Quantum free energy of scalar vibrations on the simple cubic lattice with two types of bond at T = 1/4

The infinite simple cubic lattice has sites A and B in each cell (r₁,r₂,r₃). With a bare letter meaning cell 0, the bonds of type 1 are the translates of A–A(0,0,1), A–B, A–B(−1,0,0) and B–B(0,1,0); those of type 2 are the translates of A–A(0,1,0) and B–B(0,0,1). Each site has one displacement u, with mass 2 on A and 1 on B. Bonds have energy ½κ(u − u′)², with κ = 1 on type 1 and 2 on type 2. With ħ and Boltzmann's constant 1, bound W, the excess of the quantum over the classical free energy per mode.

Bounds are rounded outwards (lower ones down, upper ones up), and the gaps between them come from the printed numbers.

W is the mean of g = T ln(sinh y/y), y = 2√x, over the eigenvalues x = ω² of D, the matrix of force constants with each row divided by the mass of its site. As a sum of T ln(1 + x/ν²) over Matsubara frequencies ν, g(x) has derivatives of alternating sign. The absolute entries of D map the site weights (1, 4) to (11, 58), at most 29/2 times as much, so x ≤ 29/2.

Site A has two springs of 2 to mass 2, two springs of 1 to mass 2 and two springs of 1 to mass 1, so Dᵢᵢ = 4 and (D²)ᵢᵢ = 4² + 2×1 + 2×1/4 + 2×1/2 = 39/2.
Site B has two springs of 2 to mass 1, two springs of 1 to mass 2 and two springs of 1 to mass 1, so Dᵢᵢ = 8 and (D²)ᵢᵢ = 8² + 2×4 + 2×1/2 + 2×1 = 75.

For k = 0, 1, …, the moments mₖ = ⟨xᵏ⟩ begin 1, 6, 189/4, 441, 73275/16, 203559/4, 18918777/32, 56663613/8. The means of (29/2 − x)xᵏ begin 17/2, 159/4, 1953/8, 29037/16, 496503/32, 4694067/32.

A Gauss, Radau or Lobatto rule replaces the spectrum by a few weighted nodes with the same moments up to order K, fixing none, one or both ends of x's range as nodes. The others are the roots of a polynomial that is orthogonal under the weight which vanishes at those ends. The rule integrates a Hermite interpolant of g, whose remainder has one sign, so rules with a node at 0 give lower bounds and the others upper bounds.
K = 1: Lobatto gives (17/29) g(0) + (12/29) g(29/2), so W ≥ 0.506.
   Gauss gives g(6), so W ≤ 0.655.
K = 2: Radau gives (5/21) g(0) + (16/21) g(63/8), so W ≥ 0.608.
   Radau gives (289/334) g(159/34) + (45/334) g(29/2) ≈ 0.469 + 0.165, so W ≤ 0.634.
K = 3: Lobatto gives (880/6293) g(0) + 0.77434 g(651/106) + 0.085818 g(29/2) ≈ 0 + 0.51543 + 0.10496, so W ≥ 0.6203.
   Gauss, from the roots of 4x² − 56x + 147, gives (9/14) g(7/2) + (5/14) g(21/2) ≈ 0.2778 + 0.3499, so W ≤ 0.6277.
K = 4: Radau, from the roots of 2940x² − 47224x + 155799, gives 0.07298 g(0) + 0.67651 g(4.6388) + 0.25051 g(11.424) ≈ 0 + 0.36428 + 0.26026, so W ≥ 0.6245.
   Radau, from the roots of 5280x² − 61034x + 133779, gives 0.51041 g(2.9392) + 0.44207 g(8.6202) + 0.04752 g(29/2) ≈ 0.19171 + 0.37672 + 0.05812, so W ≤ 0.6266.
K = 5: Lobatto, from the roots of 178372x² − 2470524x + 7029055, gives 0.04993 g(0) + 0.5999501 g(4.000873) + 0.317623 g(9.84953) + 0.032499 g(29/2) ≈ 0 + 0.288059 + 0.297516 + 0.039750, so W ≥ 0.62532.
   Gauss, from the roots of 22740x³ − 476940x² + 2768533x − 4104123, gives 0.340810982 g(2.28176224) + 0.49295144 g(6.4737446) + 0.1662376 g(12.2181) ≈ 0.1039434 + 0.3411842 + 0.1809133, so W ≤ 0.62605.

Gaps are relative to the last row's midpoint, W ≈ 0.626, and some odd K are skipped.
K | W ≥ | W ≤ | gap/W
6 | 0.62566 | 0.62592 | 0.042%
7 | 0.625758 | 0.625851 | 0.015%
8 | 0.625799 | 0.625834 | 0.0056%
10 | 0.6258160 | 0.6258212 | 0.00083%
12 | 0.62581861 | 0.62581943 | 0.00013%
13 | 0.62581885 | 0.62581920 | 5.6×10⁻⁵%
These rules and 16 exact moments took 0.1 s. The Wigner–Kirkwood series begins 1 − 21/20 + 112/45 − 977/126 ≈ −5.315, with growing terms. Over a range of T, K = 8 gives:
T | W ≥ | W ≤
1 | 0.235636 | 0.235637
1/2 | 0.413880 | 0.413881
1/4 | 0.625799 | 0.625834
1/8 | 0.81286 | 0.81330
1/16 | 0.9489 | 0.9502

Doubling the mass of every A changes the moments to 1, 5, 637/16, 3115/8, 1070051/256, …, and K = 13 then gives 0.52623021 ≤ W′ ≤ 0.52623071. The reduced isotopic partition-function ratio r per A has ln r = 2(W − W′)/T, so 0.7967051 ≤ ln r ≤ 0.7967120, where Bigeleisen and Mayer's first-order formula gives 1.33.